Spectral gap of a quantum graph with eleven vertices and 13 wires

The wires are AB, CI, FK of length 1; DF, FG of length 2; AC, AD, BD, BH, CG, EJ of length 3; DE, EG of length 4. The Hamiltonian is −d²/dx², with ψ continuous and outgoing slopes that add up to zero at each vertex, so λ₁ = 0. Bound the gap λ₂. Does an extra wire raise it or lower it?

Bounds are rounded outwards (lower ones down, upper ones up). Percentages and ratios come from the printed bounds.

Cutting BH, CI, EJ or FK disconnects the graph, so rearrangement compares it only with an interval of the same length 33 (Nicaise): λ₂ ≥ π²/1089 ≥ 0.00906.

From above, take ψ linear on each wire, with A = −4, B = −5, C = −2, D = −1, E = 7, F = 0, G = 2, H = −7, I = −2, J = 10, K = 0.

wire | ℓ | ∫ψ′² | ∫ψ | ∫ψ²
AB | 1 | 1 | −9/2 | 61/3
AC | 3 | 4/3 | −9 | 28
AD | 3 | 3 | −15/2 | 21
BD | 3 | 16/3 | −9 | 31
BH | 3 | 4/3 | −18 | 109
CG | 3 | 16/3 | 0 | 4
CI | 1 | 0 | −2 | 4
DE | 4 | 16 | 12 | 172/3
DF | 2 | 1/2 | −1 | 2/3
EG | 4 | 25/4 | 18 | 268/3
EJ | 3 | 3 | 51/2 | 219
FG | 2 | 2 | 2 | 8/3
FK | 1 | 0 | 0 | 0
all | 33 | 541/12 | 13/2 | 1759/3

With its mean removed, λ₂ ≤ (541/12)/(1759/3 − (13/2)²/33) = 5951/77227 ≤ 0.07706.

On all such functions, ∫ψ′² − 0.075∫ψ² has the diagonal (1.492, 1.492, 1.492, 1.117, 0.5583, 1.875, 0.8583, 0.2583, 0.975, 0.2583, 0.975) and the off-diagonals −1.0125 for ℓ = 1, −0.525 for ℓ = 2, −0.3708 for ℓ = 3 and −0.3 for ℓ = 4. Of its pivots 1.49, 0.804, 1.32, 0.480, 0.371, 1.01, −0.432, 0.770, 0.402, 0.0081, 0.416, one is negative, so these functions' gap exceeds 0.075. The rest of a general ψ vanishes at the vertices, adds its energy without a cross term, and costs at least π²/16. By Cauchy–Schwarz, 1/λ₂ ≤ 1/0.075 + 16/π², so λ₂ ≥ 0.06686. Dividing the wires into equal elements, the same two arguments give:

length | nodes | lower | upper | width/upper | time
1 | 31 | 0.07189 | 0.07243 | 0.75% | 6 ms
1/2 | 64 | 0.07196 | 0.07210 | 0.19% | 3 ms
1/4 | 130 | 0.071984 | 0.072018 | 0.047% | 10 ms
1/8 | 262 | 0.0719888 | 0.0719972 | 0.012% | 50 ms

On a wire of length ℓ, a solution of energy k² is fixed by its end values, which allows an exact count. The number of levels below k² is Σ⌊kℓ/π⌋ plus the number of negative Gaussian pivots of the vertex matrix with diagonal Σ cot kℓ and off-diagonals −1/sin kℓ.

Here every kℓ is below π, so only the pivots count.

k | pivots, A to K | count
0.26831 | 5.56, 3.00, 4.92, 1.76, 1.31, 3.61, −2.17, 2.39, 1.48, 0.00054, 0.0075 | 1
0.26832 | 5.56, 3.00, 4.92, 1.76, 1.31, 3.60, −2.17, 2.39, 1.48, 0.00041, −0.516 | 2

The count alone gives 0.0719902 ≤ λ₂ ≤ 0.0719957, and its lower bound is 7.9 times the first one.

An extra wire adds both a connection and some length. The same count is repeated for four of the 55 pairs of vertices, starting where the trial ψ differs most.

added | ℓ | trial ψ at its vertices | new λ₂ ≥ | new λ₂ ≤ | change of midpoint
HJ | 1 | −7, 10 | 0.11439 | 0.11440 | +59%
HJ | 3 | −7, 10 | 0.091914 | 0.091916 | +28%
HJ | 8 | −7, 10 | 0.053244 | 0.053245 | −26%
DE | 1 | −1, 7 | 0.10526 | 0.10527 | +46%
DE | 3 | −1, 7 | 0.088394 | 0.088395 | +23%
DE | 8 | −1, 7 | 0.068522 | 0.068523 | −4.8%
AF | 1 | −4, 0 | 0.078630 | 0.078631 | +9.2%
AF | 3 | −4, 0 | 0.074820 | 0.074821 | +3.9%
AF | 8 | −4, 0 | 0.067701 | 0.067702 | −6.0%
CF | 1 | −2, 0 | 0.073868 | 0.073869 | +2.6%
CF | 3 | −2, 0 | 0.072994 | 0.072996 | +1.4%
CF | 8 | −2, 0 | 0.069501 | 0.069502 | −3.5%

Among these, the largest rise is 59%, for HJ of length 1, and the largest fall is 26%, for HJ of length 8.